Casimir bounds for a Heisenberg magnet on a tree of eight sites

Site i has spin sᵢ and spin vector Sᵢ (ħ = 1). Enclose the lowest eigenvalue E₀ of
  (a) H = S₁·S₂ + S₂·S₃ + S₂·S₄ + S₄·S₅ + S₄·S₆ + S₆·S₇ + S₇·S₈, with spin 1/2 on sites 1, 2, 3 and 7; 1 on sites 4, 5, 6 and 8
  (b) H = S₁·S₂ + S₂·S₃ + S₂·S₄ + S₄·S₅ + S₄·S₆ + S₆·S₇ + S₇·S₈, with all spins 1
  (c) H = S₁·S₂ + 2S₂·S₃ + 2S₂·S₄ + S₄·S₅ + S₄·S₆ + 2S₆·S₇ + 2S₇·S₈, with spin 1 on sites 1, 3, 4, 6 and 8; 1/2 on sites 2, 5 and 7
  (d) H = 2S₁·S₂ + 2S₂·S₃ + S₂·S₄ + S₄·S₅ + 2S₄·S₆ + 2S₆·S₇ + 2S₇·S₈, with all spins 1/2

Bounds are rounded outwards (lower ones down, upper ones up). Percentages come from the rounded numbers as printed.

(a) Giving each term its own lowest eigenvalue, E₀ ≥ −17/2. Larger blocks can do better, and the addition of angular momenta solves some of them.

If the spins of two groups of sites add up to p ≥ q, the scalar product of their spin vectors is at least −q(p + 1). Allowing stars (a site with some of its neighbours), write H as the sum of the left sides in
  S₂·(S₁ + S₃ + S₄) ≥ −(1/2)·3 = −3/2
  S₄·(S₅ + S₆) ≥ −1·3 = −3
  S₇·(S₆ + S₈) ≥ −3/2
So E₀ ≥ −6.

For an upper bound, take the state with
  S₂ + S₅ + S₆ (spin 5/2) and S₁ + S₃ + S₄ (spin 2) coupled to spin 1/2 up, with scalar product −7 and ⟨S₁ᶻ⟩ = ⟨S₃ᶻ⟩ = −1/6, ⟨S₂ᶻ⟩ = 7/30, ⟨S₄ᶻ⟩ = −1/3, ⟨S₅ᶻ⟩ = ⟨S₆ᶻ⟩ = 7/15
  S₈ and S₇ coupled to spin 1/2 up, with scalar product −1 and ⟨S₇ᶻ⟩ = −1/6, ⟨S₈ᶻ⟩ = 2/3
In a group of sites at its largest spin p, Sᵢ acts as sᵢ/p times the group's spin, and an inner bond gives sᵢsⱼ. The moments follow from a rule: if spins p and q are coupled to total spin S with Sᶻ = S, the first has the mean z component [S(S+1) + p(p+1) − q(q+1)]/(2S + 2). A bond between separate factors of the state gives ⟨Sᵢᶻ⟩⟨Sⱼᶻ⟩. This gives ⟨H⟩ = −7/20 − 7/20 − 7/10 − 7/5 − 7/5 + (7/15)·(−1/6) − 1 = −95/18 ≤ −5.2777.

Hence −6 ≤ E₀ ≤ −5.2777, a gap of 14% of the trial energy's depth below the spectrum's mean (at 0). Numerically (uncertified) E₀ ≈ −5.7401, so the upper bound has 64% of the slack.

(b) Term by term, E₀ ≥ −14.

Allowing stars, write H as the sum of the left sides in
  S₂·(S₁ + S₃ + S₄) ≥ −1·4 = −4
  S₄·(S₅ + S₆) ≥ −3
  S₇·(S₆ + S₈) ≥ −3
So E₀ ≥ −10.

For an upper bound, take the state with
  S₁ + S₃ + S₄ (spin 3) and S₂ + S₅ (spin 2) coupled to spin 1 up, with scalar product −8 and ⟨S₁ᶻ⟩ = ⟨S₃ᶻ⟩ = ⟨S₄ᶻ⟩ = 2/3, ⟨S₂ᶻ⟩ = ⟨S₅ᶻ⟩ = −1/2
  S₆ + S₈ (spin 2) and S₇ coupled to spin 1 down, with scalar product −3 and ⟨S₆ᶻ⟩ = ⟨S₈ᶻ⟩ = −3/4, ⟨S₇ᶻ⟩ = 1/2
This gives ⟨H⟩ = −4/3 − 4/3 − 4/3 − 4/3 + (2/3)·(−3/4) − 3/2 − 3/2 = −53/6 ≤ −8.8333.

Hence −10 ≤ E₀ ≤ −8.8333, a gap of 13% of the trial energy's depth below the spectrum's mean (at 0). Numerically E₀ ≈ −9.6069, so the upper bound has 66% of the slack.

(c) Term by term, E₀ ≥ −12.

Allowing stars, write H as the sum of the left sides in
  S₂·S₃ ≥ −(1/2)·2 = −1
  S₂·(S₁ + S₃ + S₄) ≥ −(1/2)·4 = −2
  S₄·(S₂ + S₅ + S₆) ≥ −3
  2S₇·(S₆ + S₈) ≥ −2·(1/2)·3 = −3
The shared terms add up: 1 + 1 = 2 for S₂·S₃, S₂·S₄. So E₀ ≥ −9.

For an upper bound, take the state with
  S₂ + S₅ (spin 1) and S₁ + S₃ + S₄ (spin 3) coupled to spin 2 up, with scalar product −4 and ⟨S₁ᶻ⟩ = ⟨S₃ᶻ⟩ = ⟨S₄ᶻ⟩ = 8/9, ⟨S₂ᶻ⟩ = ⟨S₅ᶻ⟩ = −1/3
  S₇ and S₆ + S₈ (spin 2) coupled to spin 3/2 down, with scalar product −3/2 and ⟨S₆ᶻ⟩ = ⟨S₈ᶻ⟩ = −9/10, ⟨S₇ᶻ⟩ = 3/10
This gives ⟨H⟩ = −2/3 + 2·(−2/3) + 2·(−2/3) − 2/3 + (8/9)·(−9/10) + 2·(−3/4) + 2·(−3/4) = −39/5 = −7.8.

Hence −9 ≤ E₀ ≤ −7.8, a gap of 15% of the trial energy's depth below the spectrum's mean (at 0). Numerically E₀ ≈ −8.5028, so the upper bound has 59% of the slack.

(d) Term by term, E₀ ≥ −9.

Allowing stars, write H as the sum of the left sides in
  S₇·S₈ ≥ −(1/2)·(3/2) = −3/4
  S₂·(S₁ + S₃) ≥ −1
  S₂·(S₁ + S₃ + S₄) ≥ −(1/2)·(5/2) = −5/4
  S₄·(S₅ + S₆) ≥ −1
  S₆·(S₄ + S₇) ≥ −1
  S₇·(S₆ + S₈) ≥ −1
Here 1 + 1 = 2 for S₇·S₈, S₁·S₂, S₂·S₃, S₄·S₆, S₆·S₇. So E₀ ≥ −6.

For an upper bound, take 2a − 2b − c + d, where a = (1,2)(3,5)(4,6)(7,8), b = (1,5)(2,3)(4,6)(7,8), c = (1,2)(3,8)(4,5)(6,7), d = (1,5)(2,3)(4,8)(6,7) are products of singlets (↑↓ − ↓↑)/√2. Between two of them, Sᵢ·Sⱼ is −3/4 or 3/4 times the overlap if their bonds link i to j in an odd or even number of steps, and otherwise 0. So
  ⟨a|H|a⟩ = (3/4)(−2 − 2 − 2) = −9/2
  ⟨a|b⟩ = −1/2, ⟨a|H|b⟩ = (−3/8)(−2 − 2 − 2 − 2) = 3
  ⟨a|c⟩ = −1/4, ⟨a|H|c⟩ = (−3/16)(−2 − 1 − 2 − 2 − 2) = 27/16
  ⟨a|d⟩ = 1/4, ⟨a|H|d⟩ = (3/16)(−2 − 2 − 2 − 2 − 2) = −15/8
  ⟨b|H|b⟩ = (3/4)(−2 − 2 − 2) = −9/2
  ⟨b|c⟩ = 1/8, ⟨b|H|c⟩ = (3/32)(−2 − 2 − 1 − 1 − 2 − 2 − 2) = −9/8
  ⟨b|d⟩ = −1/2, ⟨b|H|d⟩ = (−3/8)(−2 − 2 − 2 − 2) = 3
  ⟨c|H|c⟩ = (3/4)(−2 − 1 − 2) = −15/4
  ⟨c|d⟩ = −1/4, ⟨c|H|d⟩ = (−3/16)(−2 − 2 − 1 − 1 − 2) = 3/2
  ⟨d|H|d⟩ = (3/4)(−2 − 2) = −3
and ⟨H⟩ = [4·(−9/2) − 8·3 − 4·(27/16) + 4·(−15/8) + 4·(−9/2) + 4·(−9/8) − 4·3 − 15/4 − 2·(3/2) − 3]/[4 − 8·(−1/2) − 4·(−1/4) + 4·(1/4) + 4 + 4·(1/8) − 4·(−1/2) + 1 − 2·(−1/4) + 1] = −201/38 ≤ −5.2894.

Hence −6 ≤ E₀ ≤ −5.2894, a gap of 13% of the trial energy's depth below the spectrum's mean (at 0). Numerically E₀ ≈ −5.5009, so the lower bound has 70% of the slack.